Quantum bond vibrations in a C₁₈H₁₄²⁻ skeleton with three six-membered rings

In a Su–Schrieffer–Heeger model without Coulomb terms, 20 π electrons in all, each of spin ½, move on 18 carbon atoms, bonded along 1–2–3–4–5–6–1, 4–7–8–9–10–11–12–7, 11–13–14–15–16–17–18–13. The one-electron matrix h has −t on each of the 20 bonds, and each t is the coordinate of its own untruncated oscillator, with the potential (t − 1)²/κ and the quantum ω. In units of an unstrained bond's hopping, κ = 0.6 and ω = 0.1. Enclose the ground energy E, counted from the free oscillators' zero-point energy.

Bounds are rounded outwards (lower ones down, upper ones up), and both terms of a bond's energy are rounded so as to lower it. The tables' gaps come from the printed numbers.

At t = 1, det(x + h) = (x − 1)²(x + 1)²(x² − 2)(x⁴ − 5x² + 2)(x⁴ − 4x² + 2)(x⁴ − 7x² + 8). The occupied Hückel levels are −2.358, −2.136, −1.848, −1.414, −1.199, −1.000, −1.000, −0.765, −0.662, 0.662, which before rounding give −23.442. A Lewis structure that doubles 1–6, 2–3, 4–5, 7–12, 8–9, 10–11, 13–18, 14–15, at t = 1.6, gives E ≤ −8·2.6 = −20.8.

At any geometry the electrons' energy is at least −tr|X| + 2μ, with X = h − μ, and tr|X| ≤ tr(A + XA⁻¹X)/2 for every matrix A > 0. That is quadratic in the t's, so H lies above a set of softened harmonic oscillators. For μ = 0 and a diagonal A, each atom adds −A/2. A bond gains −ct², with c the mean of 1/A on its two atoms, and its ground energy is −c/(1 − κc) + (ω/2)(√(1 − κc) − 1).
A = 2.1, as in McClelland's bound, gives E ≥ −18·1.05 − 20(0.6667 + 0.0078) = −32.39. Better, take A = 2 on the 14 atoms with two bonds and 2.4 on the four atoms with three bonds:
ten bonds of type 2–2: c = 1/2, 1 − κc = 7/10, energy −0.7143 − 0.0082
eight bonds of type 2–3: c = 11/24, 1 − κc = 29/40, energy −0.6322 − 0.0075
two bonds of type 3–3: c = 5/12, 1 − κc = 3/4, energy −0.5556 − 0.0067
So E ≥ −(14·2 + 4·2.4)/2 − 10·0.7225 − 8·0.6397 − 2·0.5623 = −32.2672.

From above, relaxing the bonds to t = 1 + κp, with p the bond order, moves the levels to −3.13, −2.88, −2.53, −1.85, −1.68, −1.45, −1.42, −1.05, −0.80, 0.80, at an elastic cost of 4.281. From the unrounded levels, that determinant gives E ≤ −27.701, and mixing in states with one phonon and one electron–hole pair gives E ≤ −27.777 (50 ms). The unrounded levels' HOMO–LUMO gap goes from 0.103 to 0.247. The tables give upper minus lower bound relative to the upper bound's gain over Hückel, here 4.335. The choice A = |X|, with μ at the Fermi level, makes the inequality exact at one geometry. At the relaxed one its diagonal is 1.82, 1.88, 1.81, 2.11, 1.81, 1.88, 2.11, 1.70, 1.91, 1.73, 2.09, 1.76, 2.10, 1.79, 1.88, 1.79, 1.88, 1.79. The first two rows are worked above, and the last bound is a separate certificate with a full matrix A.
A | E ≥ | gap
a number | −32.39 | 106%
by number of bonds | −32.2672 | 104%
|X| with every t ≈ 1.35 | no bound: the oscillators are unstable | undefined
|X| at the relaxed geometry | no bound: the oscillators are unstable | undefined
optimized (30 ms) | −28.197 | 9.7%

The optimized A leaves frequencies of 0.41 to 0.82 times ω. Against the determinant it loses 0.496, 23% of that in the potential's minimum and 77% in zero-point energy, while the phonon admixture gains 0.076. Uncertified:
bonds | Hückel p | relaxed t | mean t in the lower bound
1–2, 1–6 | 0.61 | 1.38 | 1.36
2–3, 5–6 | 0.72 | 1.42 | 1.42
3–4, 4–5 | 0.52 | 1.34 | 1.31
4–7 | 0.50 | 1.26 | 1.28
7–8 | 0.38 | 1.23 | 1.28
7–12 | 0.63 | 1.42 | 1.34
8–9 | 0.67 | 1.38 | 1.39
9–10 | 0.67 | 1.43 | 1.39
10–11 | 0.38 | 1.19 | 1.28
11–12 | 0.63 | 1.34 | 1.34
11–13 | 0.50 | 1.34 | 1.28
13–14, 13–18 | 0.52 | 1.28 | 1.31
14–15, 17–18 | 0.72 | 1.45 | 1.42
15–16, 16–17 | 0.61 | 1.35 | 1.36

one change | range of relaxed t | E ≥, relaxed A | E ≥, optimized A | E ≤ | gap
ω = 0.03 | as above | unstable | −27.900 | −27.726 | 4.1%
ω = 0.3 | as above | unstable | −28.857 | −27.891 | 22%
ω = 0.5 | as above | unstable | −29.406 | −27.981 | 31%
ω = 1 | as above | unstable | −30.580 | −28.154 | 51%
κ = 0.1 | 1.04 to 1.07 | −24.298 | −24.271 | −24.167 | 14%
κ = 0.2 | 1.07 to 1.14 | −25.148 | −25.072 | −24.891 | 12%
κ = 0.3 | 1.11 to 1.22 | unstable | −25.861 | −25.614 | 11%
κ = 1.2 | 1.38 to 1.93 | unstable | −32.846 | −32.127 | 8.3%
κ = 1.5 | 1.43 to 2.18 | unstable | −35.195 | −34.316 | 8.1%